Ising model on the stretched diamond lattice, with J₁, J₂, J₄ and J₄′

The infinite stretched diamond lattice has sites (0,0,0), (1,1,1), repeated with periods (2,2,0), (2,−2,0) and (2,0,2), with metric R² = x² + y² + 3z². Each site has a spin σ = ±1, and H = Σ J σᵢσⱼ, counting each pair once, with couplings labelled by symmetry class.

class | R² | example | pairs per site
1 | 5 | (0,0,0) to (1,1,1) | 2
2 | 8 | (0,0,0) to (2,2,0) | 2
4 | 16 | (0,0,0) to (2,0,2), Δz = ±2 | 4
4′ | 16 | (0,0,0) to (4,0,0), Δz = 0 | 2

Bound the ground-state energy per site, E₀, for (J₁, J₂, J₄, J₄′) = (8, 6, −2, 1), (−3, 3, 3, 1), (3, 1, 1, −1) and (4, 3, 1, −1).

With spatial averages C = ⟨σᵢσⱼ⟩, the energy per site is E = 2J₁C₁ + 2J₂C₂ + 4J₄C₄ + 2J₄′C₄′. An inequality that holds in every state of a small cluster can be averaged over all the cluster's symmetry images. That makes it a linear constraint on these moments in any configuration, periodic or not. Below, a, b, c, … are the values on a cluster's sites, in order, and brackets give the classes of their pairs. Each step adds a constraint that the last optimum violates, and minimizes E again. The steps were picked from a wider search, with the final certificate known.

For (8, 6, −2, 1), E = 16C₁ + 12C₂ − 8C₄ + 2C₄′. Term by term, E ≥ −38 at the moments (C₁, C₂, C₄, C₄′) = (−1, −1, 1, −1).
On the triangle a (0,0,0), b (2,2,0), c (1,1,1) [ac, bc in class 1; ab in 2], ⟨(a+b+c)²⟩ = 3 + 4C₁ + 2C₂ ≥ 1, as the sum is odd, so L₁ = 1 + 2C₁ + C₂ ≥ 0. It was −2 at the last optimum; now linear programming gives E ≥ −22 at (0, −1, 1, −1).
On the triangle a (2,−2,0), b (0,0,0), c (2,0,2) [ab in 2; ac, bc in 4], (a+b−c)² ≥ 1 gives L₂ = 1 + C₂ − 2C₄ ≥ 0. It was −2; now E ≥ −14 at (−1, 1, 1, −1).
On (0,0,0), (4,0,0), (2,0,2) [ac, bc in 4; ab in 4′], (a+b−c)² ≥ 1 gives L₃ = 1 − 2C₄ + C₄′ ≥ 0. It was −2, but (0, −1, 0, −1) still reaches −14.
On (0,0,0), (4,0,0), (2,2,0) [ac, bc in 2; ab in 4′], (a+b+c)² ≥ 1 gives L₄ = 1 + 2C₂ + C₄′ ≥ 0. It was −2; now E ≥ −38/3 at (−1/3, −1/3, 1/3, −1/3).
On a (2,−2,0), b (0,0,0), c (4,0,0), d (2,2,0), e (2,0,2) [ab, ac, bd, cd in 2; ae, be, ce, de in 4; ad, bc in 4′], ⟨(a+b+c+d−e)²⟩ = 5 + 8C₂ − 8C₄ + 4C₄′ ≥ 1, so L₅ = 1 + 2C₂ − 2C₄ + C₄′ ≥ 0. It was −2/3; now E ≥ −12 at (−1/2, 0, 1/2, 0).
The certificate is E + 12 = 8L₁ + 2L₂ + L₃ + L₅, in which no term is negative. From above, a search of periodic cells suggests σ = −1 only where y ≡ 0, 2, 5, 7 mod 8 (8-site cell). Per cell 12 of 16, 8 of 16, 8 of 32 and 8 of 16 pairs are antiparallel, which matches the optimum, so E₀ = −12.
Relative to the ordering energy (a uniformly random configuration’s energy minus this one’s), 12, the gap went 217%, 83%, 17%, 17%, 5.6%, 0, and dropping one constraint reopens it to 117% (L₁), 17% (L₂), 17% (L₃) or 5.6% (L₅). For general couplings the multipliers are J₁ on L₁, −2J₄ − 2J₄′ on L₂, (J₁ − 2J₂ − 2J₄ + 2J₄′)/2 on L₃ and (2J₂ + 2J₄ + 2J₄′ − J₁)/2 on L₅. Varying J₄′ alone, the proof holds for 0 ≤ J₄′ ≤ 2. Below 0 the structure is beaten by σ = −1 only where x ≡ 1 mod 2 (2-site cell), with moments (−1, 1, 1, 1). Above 2 it is beaten by σ = −1 only where x + y − z ≡ 0, 5 mod 8 (4-site cell), with moments (−1/2, 0, 0, −1).

For (−3, 3, 3, 1), E = −6C₁ + 6C₂ + 12C₄ + 2C₄′. With L₁ to L₅, E ≥ −22 at (1, −1, −1, 1).
On the sites of L₂, (a+b+c)² ≥ 1 gives L₆ = 1 + C₂ + 2C₄ ≥ 0. It was −2; now E ≥ −14 at (1, 0, −1/2, −1).
On (0,0,0), (1,1,1), (2,0,2) [ab, bc in 1; ac in 4], (a−b+c)² ≥ 1 gives L₇ = 1 − 2C₁ + C₄ ≥ 0. It was −3/2; now E ≥ −19/2 at (1/4, 0, −1/2, −1).
On the sites of L₃, (a+b+c)² ≥ 1 gives L₈ = 1 + 2C₄ + C₄′ ≥ 0. It was −1; now E ≥ −26/3 at (1/3, −1/3, −1/3, −1/3).
On the sites of L₅, ⟨(a+b+c+d+e)²⟩ = 5 + 8C₂ + 8C₄ + 4C₄′ ≥ 1, so L₉ = 1 + 2C₂ + 2C₄ + C₄′ ≥ 0. It was −2/3; now E ≥ −15/2 at (1/4, 0, −1/2, 0).
On a (0,0,0), b (2,2,0), c (1,1,1), d (2,0,2), e (0,2,2) [ac, bc, cd, ce in 1; ab, de in 2; ad, ae, bd, be in 4], ⟨(a+b−c+d+e)²⟩ = 5 − 8C₁ + 4C₂ + 8C₄ ≥ 1, so L₁₀ = 1 − 2C₁ + C₂ + 2C₄ ≥ 0. It was −1/2; now E ≥ −6 at (0, 0, −1/2, 0).
The certificate is E + 6 = L₆ + L₈ + L₉ + 3L₁₀. Take σ = −1 only where 2x + y ≡ 0, 1, 2, 3 mod 8 (8-site cell). Per cell 8 of 16, 8 of 16, 24 of 32 and 8 of 16 pairs are antiparallel, which matches the optimum, so E₀ = −6.
Relative to the ordering energy, 6, the gap went 267%, 133%, 58%, 44%, 25%, 0, and dropping one constraint reopens it to 17% (L₆), 33% (L₈), 11% (L₉) or 25% (L₁₀). As C₁ = (1/2)L₆ − (1/2)L₁₀, any configuration within ε of E₀ has −(1/6)ε ≤ C₁ ≤ (1/2)ε.

For (3, 1, 1, −1), E = 6C₁ + 2C₂ + 4C₄ − 2C₄′. With L₁ to L₁₀, E ≥ −10 at (−1, 1, −1, 1).
On the sites of L₇, (a+b+c)² ≥ 1 gives L₁₁ = 1 + 2C₁ + C₄ ≥ 0. It was −2; now E ≥ −6 at (−1/3, −1/3, −1/3, 1).
On the sites of L₁₀, ⟨(a+b+c+d+e)²⟩ = 5 + 8C₁ + 4C₂ + 8C₄ ≥ 1, so L₁₂ = 1 + 2C₁ + C₂ + 2C₄ ≥ 0. It was −2/3; now E ≥ −5 at (−1/2, 0, 0, 1).
On a (1,−1,−1), b (2,−2,0), c (0,0,0), d (4,0,0), e (2,2,0), f (3,−1,1), g (1,1,1) [ab, ac, bf, cg, df, eg in 1; bc, bd, ce, de, fg in 2; ad, ae, bg, cf, dg, ef in a further class 3, with R² = 13; af, ag in 4; be, cd in 4′], ⟨(a+2b+2c−d−e+f+g)²⟩ = 13 + 12C₁ + 4C₂ + 4C₄ − 8C₄′ ≥ 1, so L₁₃ = 3 + 3C₁ + C₂ + C₄ − 2C₄′ ≥ 0. It was −1/2; now E ≥ −14/3 at (−1/3, 1/3, −1/3, 1).
The certificate is E + 14/3 = (2/3)L₁₁ + (4/3)L₁₂ + (2/3)L₁₃ + (2/3)(1 − C₄′). Take σ = −1 only where 3x + z ≡ 0, 2, 6 mod 12 (12-site cell). Per cell 16 of 24, 8 of 24, 32 of 48 and 0 of 24 pairs are antiparallel, which matches the optimum, so E₀ = −14/3.
Relative to the ordering energy, 14/3, the gap went 114%, 29%, 7.1%, 0, and dropping one constraint reopens it to 7.1% (L₁₁), 14% (L₁₂) or 7.1% (L₁₃). The simpler choice of σ = −1 only where z ≡ 0, 3 mod 4 (4-site cell) has moments (0, 1, −1, 1), so the certificate's nonzero term is L₁₃ = 1, and it lies (2/3)·1 = 2/3 above the lower bound.

For (4, 3, 1, −1), E = 8C₁ + 6C₂ + 4C₄ − 2C₄′. With L₁ to L₁₃, E ≥ −8 at (0, −1, 0, 1).
The certificate is E + 8 = 2L₁ + 2L₁₂ + 2(1 + C₂) + 2(1 − C₄′). Take σ = −1 only where y ≡ 0, 3 mod 4 (4-site cell). Per cell 4 of 8, 8 of 8, 8 of 16 and 0 of 8 pairs are antiparallel, which matches the optimum, so E₀ = −8.
For general couplings the multipliers are J₁ − 2J₄ on L₁, 2J₄ on L₁₂, 2J₂ − J₁ on (1 + C₂) and −2J₄′ on (1 − C₄′). Varying J₄′ alone, the proof holds for J₄′ ≤ 0.

The searches whose results were kept took 0.02 s, with candidate clusters and inequalities already listed.